Certified bond orders and charges of the heptatrienyl cation in the Hubbard model

The neutral parent is C₇H₉, with the SMILES [CH2]C=CC=CC=C. Its seven carbons, numbered in that order, have one π orbital each, and the six bonds are 1–2–…–7. The Hamiltonian is H = −t Σ hᵢⱼ + U Σ nᵢ↑nᵢ↓, where hᵢⱼ = Σσ (c†ᵢσ cⱼσ + h.c.) hops along a bond. Here t = 1 and U = 4, so energies are in units of t.

Consider the lowest state of this finite lattice model with six π electrons and total spin S = Sᶻ = 0, or the equal mixture if there are several. We bound its expectation values of 10 local operators X, such as h₁₂, n₂, n₁↑n₁↓ and S₁·S₂. A bond's order is ⟨hᵢⱼ⟩/2.

Bounds are rounded outwards (lower ones down, upper ones up, after a tiny safety margin that can shift even round values). Ratios and percentages come from the printed numbers.

The Hückel levels are ±1.848, ±1.414, ±0.765 and 0, so six free electrons close a shell below a gap of 0.765. Atom by atom, the frontier orbitals are (0.46, 0.35, −0.19, −0.50, −0.19, 0.35, 0.46) at −0.765 and (0.50, 0, −0.50, 0, 0.50, 0, −0.50) at 0. A Lanczos vector of spin 0 over 1225 determinants shows that the lowest singlet has ⟨H⟩ ≤ −4.7058, against −3.6607 for the best determinant found, a correlation energy of 1.0451. So that singlet's ⟨X⟩ lies between the least and greatest values over all moments that obey its ceiling on ⟨H⟩, make ⟨A†B⟩ a positive semidefinite matrix, and have ⟨A†Z⟩ = 0 for Z = Σnᵢ − 6 and the total Sᶻ and S⁺. They are also invariant under spin rotations and the symmetry (1↔7, 2↔6, 3↔5). A and B run over 1, cᵢσ, nᵢ, nᵢ↑nᵢ↓, cᵢ↑cᵢ↓ and the spins Sᵢ and the families below, together with adjoints, spin-rotated images and i ↔ j.

level | added | moments | ⟨H⟩ ≥ | room under the ceiling | room/correlation energy | seconds for all X
1 | nᵢ↓cᵢ↑ on the 7 atoms | 122 | −5.4094 | 0.7036 | 67% | 1.9
2 | Sᶻᵢcⱼ↑ + S⁻ᵢcⱼ↓ on the 6 bonds; Sᶻᵢcₖ↑ + S⁻ᵢcₖ↓ on the 5 pairs i, k two bonds apart | 320 | −4.8972 | 0.1914 | 18% | 6.0
3 | c†ⱼ↓cᵢ↑cᵢ↓ on the 6 bonds; nᵢcⱼ↑ on the 6 bonds; c†c and cc on all 21 pairs (the D, Q and G conditions) | 898 | −4.7671 | 0.0613 | 5.9% | 54
4 | stationarity conditions, ⟨[H, A†B]⟩ = 0, true of any eigenstate, for A and B of the form cᵢ↑ or nᵢ↓cᵢ↑ | 898 | −4.7610 | 0.0552 | 5.3% | 50

Each end of each interval on ⟨X⟩ has its own verified certificate.

X | free electrons | level 1 | level 2 | level 3 | level 4 | symmetry-averaged trial state
h₁₂ | 1.631 | [0.47, 1.75] | [0.81, 1.53] | [1.006, 1.429] | [1.101, 1.324] | 1.267
h₂₃ | 1.090 | [0.24, 1.55] | [0.64, 1.31] | [0.742, 1.142] | [0.815, 1.060] | 0.912
h₃₄ | 1.307 | [0.39, 1.40] | [0.78, 1.30] | [0.944, 1.232] | [1.022, 1.161] | 1.115
h₁₂ − h₂₃ | 0.541 | [−0.87, 1.33] | [−0.39, 0.79] | [−0.075, 0.625] | [0.053, 0.505] | 0.355
n₂ | 1.000 | [0.53, 1.13] | [0.71, 1.04] | [0.794, 0.978] | [0.854, 0.918] | 0.896
n₃ | 0.750 | [0.52, 1.15] | [0.64, 0.98] | [0.698, 0.898] | [0.757, 0.832] | 0.787
n₁↑n₁↓ | 0.141 | [−0.001, 0.187] | [0.005, 0.116] | [0.0191, 0.0860] | [0.0395, 0.0569] | 0.0495
n₂↑n₂↓ | 0.250 | [−0.01, 0.25] | [0.021, 0.158] | [0.0451, 0.1255] | [0.0737, 0.0902] | 0.0842
S₁·S₂ | −0.249 | [−0.70, 0.70] | [−0.56, −0.18] | [−0.511, −0.302] | [−0.481, −0.337] | −0.438
S₂·S₃ | −0.111 | [−0.67, 0.67] | [−0.38, −0.02] | [−0.290, −0.085] | [−0.257, −0.097] | −0.168

Level 2 proves that the interaction lowers ⟨n₁↑n₁↓⟩ and that atom 3 has a positive π charge. Level 3 proves that the interaction lowers ⟨S₁·S₂⟩ and that atom 2 has a positive π charge. Level 4 proves that bond 1–2 has a higher order than 2–3. Subtracting level 4's intervals of h₁₂ and h₂₃ would give [0.041, 0.509], 1.04 times as wide as bounding the difference itself. Stationarity narrows the intervals by 22% for S₂·S₃ up to 79% for n₂↑n₂↓.

A worse trial state raises the ceiling. At level 3 the interval for h₂₃ then grows like this:

ceiling raised by | room | interval | width/√room
0 | 0.0613 | [0.742, 1.142] | 1.6
0.06 | 0.1213 | [0.658, 1.220] | 1.6
0.2 | 0.2613 | [0.519, 1.340] | 1.6
0.9 | 0.9613 | [0.076, 1.635] | 1.6

From the first row to the third, the width goes as the room to the power 0.50, near the ½ expected if the least energy at fixed ⟨X⟩ is quadratic in ⟨X⟩.